Choosing moments to bound the energy of a 3×3 torus in the Hubbard model

The nine sites have one orbital each, and the 18 bonds are 1–2–3, 4–5–6, 7–8–9, 1–3, 1–4, 1–7, 2–5, 2–8, 3–6, 3–9, 4–6, 4–7, 5–8, 6–9 and 7–9. The Hamiltonian is H = −t Σ hᵢⱼ + U Σ nᵢ↑nᵢ↓, where hᵢⱼ = Σσ (c†ᵢσ cⱼσ + h.c.) hops along a bond. Here t = 1 and U = 12, so energies are in units of t.

E₀ is the lowest energy of this finite lattice model with six electrons. Which of nine families of constraints raise a lower bound on it most cheaply?

Bounds are rounded outwards (lower ones down, upper ones up, after a tiny safety margin that can shift even round values), and in the table of candidates, shares between 1.5% and 2% are rounded down. Unless stated otherwise, gaps and percentages come from the printed numbers.

The one-electron levels are −4, −1 (four times) and 2 (four times), so six free electrons leave an open shell, with four in the four orbitals at −1, at a total of −12.00. With the interaction, the best determinant found, with Sᶻ = 2, gives E₀ ≤ −6.932, and a Lanczos vector of spin 2 over 7056 determinants gives E₀ ≤ −8.833. Their difference, 1.901, serves as the correlation energy.

A ground state makes the matrix ⟨A†B⟩ positive semidefinite for A, B in any list of operators, and has ⟨A†(Σnᵢ − 6)⟩ = 0, so the least ⟨H⟩ under these conditions is a lower bound. The first list has 1, cᵢσ, nᵢ, nᵢ↑nᵢ↓, cᵢ↑cᵢ↓, the spins Sᵢ and their adjoints. Averaging over spin rotations and the 72 permutations of the sites that preserve H leaves 14 unknown moments, and the bound is −12.001, which up to rounding is no better than dropping the interaction.

At site 1 the equations of motion are
  [c₁↑, H] = −c₂↑ − c₃↑ − c₄↑ − c₇↑ + 12n₁↓c₁↑,
  [n₁↓c₁↑, H] = 12n₁↓c₁↑ − (n₁↓c₂↑ − S⁻₁c₂↓ + c†₂↓c₁↑c₁↓) − (n₁↓c₃↑ − S⁻₁c₃↓ + c†₃↓c₁↑c₁↓) − (n₁↓c₄↑ − S⁻₁c₄↓ + c†₄↓c₁↑c₁↓) − (n₁↓c₇↑ − S⁻₁c₇↓ + c†₇↓c₁↑c₁↓).
They suggest some of these nine candidates, each taken together with adjoints, spin-rotated images and i ↔ j:
- Hubbard operators: nᵢ↓cᵢ↑ on the 9 sites
- bond hops: c†ᵢσ cⱼσ′ on the 18 bonds
- spin-dressed electrons: Sᶻᵢcⱼ↑ + S⁻ᵢcⱼ↓ on the 18 bonds
- charge-dressed electrons: nᵢcⱼ↑ on the 18 bonds
- exchange operators: Sᵢ·Sⱼ on the 18 bonds
- distant spin dressings: Sᶻᵢcₖ↑ + S⁻ᵢcₖ↓ on the 18 pairs i, k two bonds apart
- distant pairs: cᵢσ cₖσ′ on the 18 pairs i, k two bonds apart
- three-site density matrices: ρ ⪰ 0 on the 42 connected triples
- stationarity conditions: ⟨[H, A†B]⟩ = 0, true of any eigenstate, for A and B of the form cᵢ↑ or nᵢ↓cᵢ↑

Each round tries every candidate left. The table gives the share of the remaining gap that it closes, and in brackets the moments that it adds. Of those that close at least 2% and a third of the round's largest share, the best per added moment is kept. A row ends when its family is kept. Nothing tried in round 5 reaches 2%, so we stop there. Figures for sets whose bounds aren't printed use unrounded values.

candidate | round 1 | round 2 | round 3 | round 4 | round 5
Hubbard operators | 32% (4)
bond hops | 0.1% (25) | 0% (24) | 0.1% (20) | 0% (17) | 1% (14)
spin-dressed electrons | 0% (20) | 60% (21)
charge-dressed electrons | 0% (20) | 10% (21) | 1.8% (31) | 7% (38)
exchange operators | 0% (11) | 0% (11) | 0% (10) | 0% (8) | <0.1% (8)
distant spin dressings | 0% (20) | 38% (21) | 39% (31)
distant pairs | 0% (14) | 0% (13) | 1% (13) | 0% (11) | 0% (11)
three-site density matrices | 11% (66) | 30% (62) | 6% (51) | 1% (49) | 1.8% (40)
stationarity conditions | 0% (2) | 0% (2) | 0% (2) | 0% (2) | 0% (2)

round | added | moments | largest block | seconds for the kept set | E₀ ≥ | gap/correlation energy
1 | Hubbard operators | 18 | 8 | 0.05 | −11.000 | 114%
2 | spin-dressed electrons | 39 | 20 | 0.1 | −9.706 | 46%
3 | distant spin dressings | 70 | 29 | 0.2 | −9.366 | 28%
4 | charge-dressed electrons | 108 | 41 | 0.5 | −9.329 | 26%

The spin-dressed electrons work together with the Hubbard operators: they raise the bound by under 0.001 in round 1, but by 1.294 in round 2. Once the spin-dressed electrons are in, the gain from three-site density matrices falls from 0.653 to 0.053. Leaving one family out of the final set multiplies its gap by 6.4 (Hubbard operators), 2.4 (spin-dressed electrons), 1.73 (distant spin dressings) and 1.07 (charge-dressed electrons).

Here are some uncertified moments of the optima found, beside the symmetry-averaged trial state's. Spin correlations are left out where the energy needn't fix them yet.

moment | round 1 | round 2 | round 4 | trial state
⟨n₁↑n₁↓⟩ | 0.005 | 0.007 | 0.008 | 0.011
⟨h₁₂⟩ | 0.643 | 0.584 | 0.564 | 0.555
⟨S₁·S₂⟩ | – | −0.054 | −0.043 | −0.018

With the multipliers checked in interval arithmetic, the families kept give −9.329 ≤ E₀ ≤ −8.833. For other values of U, here is the bracket with the first list and Hubbard operators, and the share of it that one more family closes.

U | −8 | −2 | 1 | 2 | 4 | 8 | 16
E₀ ≤ | −28.609 | −15.252 | −11.476 | −11.016 | −10.275 | −9.342 | −8.529
E₀ ≥ | −29.813 | −16.019 | −11.874 | −11.757 | −11.549 | −11.227 | −10.838
bond hops | 0% | 0% | 0% | 0% | 0% | 0% | 0%
spin-dressed electrons | 1% | 8% | 76% | 72% | 67% | 62% | 58%
charge-dressed electrons | 24% | 23% | 11% | 11% | 10% | 10% | 10%
exchange operators | 0% | 0% | 0% | 0% | 0% | 0% | 0%
distant spin dressings | 8% | 28% | 79% | 74% | 64% | 48% | 31%
distant pairs | 0% | 0% | 0% | 0% | 0% | 0% | 0%
three-site density matrices | 7% | 9% | 43% | 40% | 34% | 31% | 29%
stationarity conditions | 0% | 0% | 0% | 0% | 0% | 0% | 0%